Sum-rule bounds on the polarizability of methyllithium

Methyllithium, H₃CLi, has C–Li in that order along the threefold axis z, and one H in the yz plane. It has C–H = 1.11 Å, C–Li = 1.97 Å and ∠HCLi = 113°. Ĥ is the Coulomb Hamiltonian of 8 electrons (4 more are frozen) in 8 orbitals: 3a₁² 1e⁴ 4a₁² of Hartree–Fock (RHF) in aug-cc-pVDZ, and the 4 virtual combinations spanning their coupled response to an electric field along z. Its rounded integrals define a finite-basis problem, not the continuum one. Energies are in Eh, with totals counted from E(RHF) = −47.023 Eh. The Fock levels are 3a₁ −0.820 (53% on C), 1e −0.448 (53% on C), 4a₁ −0.286 (78% on C), v₁ 0.081 (89% on Li), v₂ 0.288 and v₃ 0.402. Percentages are uncertified weights of orbitals on sets of like atoms and, below, of vectors in excitations i → a of the RHF determinant (only the largest are listed).

ψ is the lowest of 924 ¹A′ states (in Cs). An excited state n, at ω above it, has strength s = |⟨n|Z|ψ⟩|², where Z sums the electrons' coordinates. Bound α_zz = 2Σs/ω in atomic units, from the sums m_k = Σsωᵏ, which are expectation values in ψ, and a sharp floor under ω. Bounds are rounded outwards. Widths are taken from the printed bounds; other table entries, intermediate steps and diagnostics use unrounded values.

Z takes ψ into 923 excited ¹A′ states, as 46% 4a₁ → v₁, 41% 1e → v₂ and 5.7% 4a₁ → v₃. The lowest (92% 4a₁ → v₁) has ω ≥ Δ = 0.159. Both ψ and Δ come from an untimed diagonalization, and are then verified. The sums are m₀ = 5.50120, m₁ = 1.92762, m₂ = 0.942833 and m₃ = 0.561803. Putting every ω at Δ gives Unsöld's α_zz ≤ 2m₀/Δ = 11.002/0.159 ≈ 69.2. The mean is a₁ = m₁/m₀ = 0.35040, so by convexity α_zz ≥ 11.002/0.35040 ≈ 31.3. With the variance b₁² = m₂/m₀ − a₁² ≈ 0.04861, the worst case is a 2×2 matrix with elements a₁, b₁ and a* that has one level at Δ. That needs a* = 0.159 + 0.04861/(0.35040 − 0.159) ≈ 0.4130, so α_zz ≤ 11.002/(0.35040 − 0.04861/0.4130) ≈ 47.3. From m₃ the true element is a₂ ≈ 0.5151, and 11.002/(0.35040 − 0.04861/0.5151) ≈ 42.9 is a lower bound again. In general the sums through m_2k fix k Lanczos steps, and α_zz = 2m₀/(a₁ − b₁²/(a₂ − b₂²/…)). As the derivatives of 1/ω alternate in sign, this is too low when cut off after a_k (Gauss), and too high when closed by the a* that puts a pole at Δ (Radau):
k | a_k | b_k | a* | α_zz ≥ | ≤ | width/middle
1 | 0.3504 | 0.2205 | 0.4130 | 31.3 | 47.3 | 41%
2 | 0.5151 | 0.3077 | 1.085 | 42.9 | 46.5 | 8.1%
3 | 1.256 | 0.4161 | 1.173 | 45.86 | 46.37 | 1.1%
4 | 1.498 | 0.6495 | 1.455 | 46.24 | 46.35 | 0.24%
5 | 2.058 | 0.8351 | 1.316 | 46.312 | 46.343 | 0.067%
6 | 2.378 | 1.130 | 1.362 | 46.326 | 46.340 | 0.030%

The 6 steps take 7 ms. At k = 2, Gauss puts the rounded strengths 3.713 at 0.197 and 1.788 at 0.668, and Radau 2.995 at 0.159, 2.445 at 0.563 and 0.061 at 1.229. The uncertified spectrum's main lines are 2.97 at 0.159 (92% 4a₁ → v₁), 0.233 at 0.526 (73% 4a₁² → v₁²) and 1.83 at 0.553 (60% 1e → v₂). Radau's pole at Δ gives 81% of its bound, and the real level 81% of α_zz. The upper side has 3.6% of the unrounded slack. The oscillator strengths sum to 2m₁ = 3.86, against 8 active electrons.

For comparison, coupled Hartree–Fock with all electrons and all of aug-cc-pVDZ gives α_zz = 35.4 (uncertified). At a frequency ν < 0.159, 2/ω becomes 1/(ω − ν) + 1/(ω + ν). At k = 6, the ν² coefficient of α_zz lies in [1500.1, 1504.3], and α_zz(ν) in:
ν | k = 1 | k = 2 | k = 6
0.048 | [31.9, 51.3] | [45.3, 50.4] | [50.121, 50.146]
0.095 | [33.8, 69.4] | [54.4, 67.7] | [67.18, 67.31]
0.14 | [37.3, 183.9] | [81.2, 177.1] | [172.9, 175.6]

Changing C–Li from 1.97 Å, with new orbitals:
C–Li | Δ | m₀ | a₁ | b₁ | α_zz at k = 1 | at k = 6
1.70 Å | 0.181 | 4.903 | 0.3859 | 0.195 | [25.4, 34.8] | [33.669, 33.685]
2.30 Å | 0.128 | 6.583 | 0.2894 | 0.237 | [45.4, 76.8] | [75.711, 75.752]
2.70 Å | 0.096 | 8.456 | 0.2110 | 0.227 | [80.1, 145.5] | [142.91, 143.25]

So α_zz rises at each step from 1.70 Å to 2.70 Å.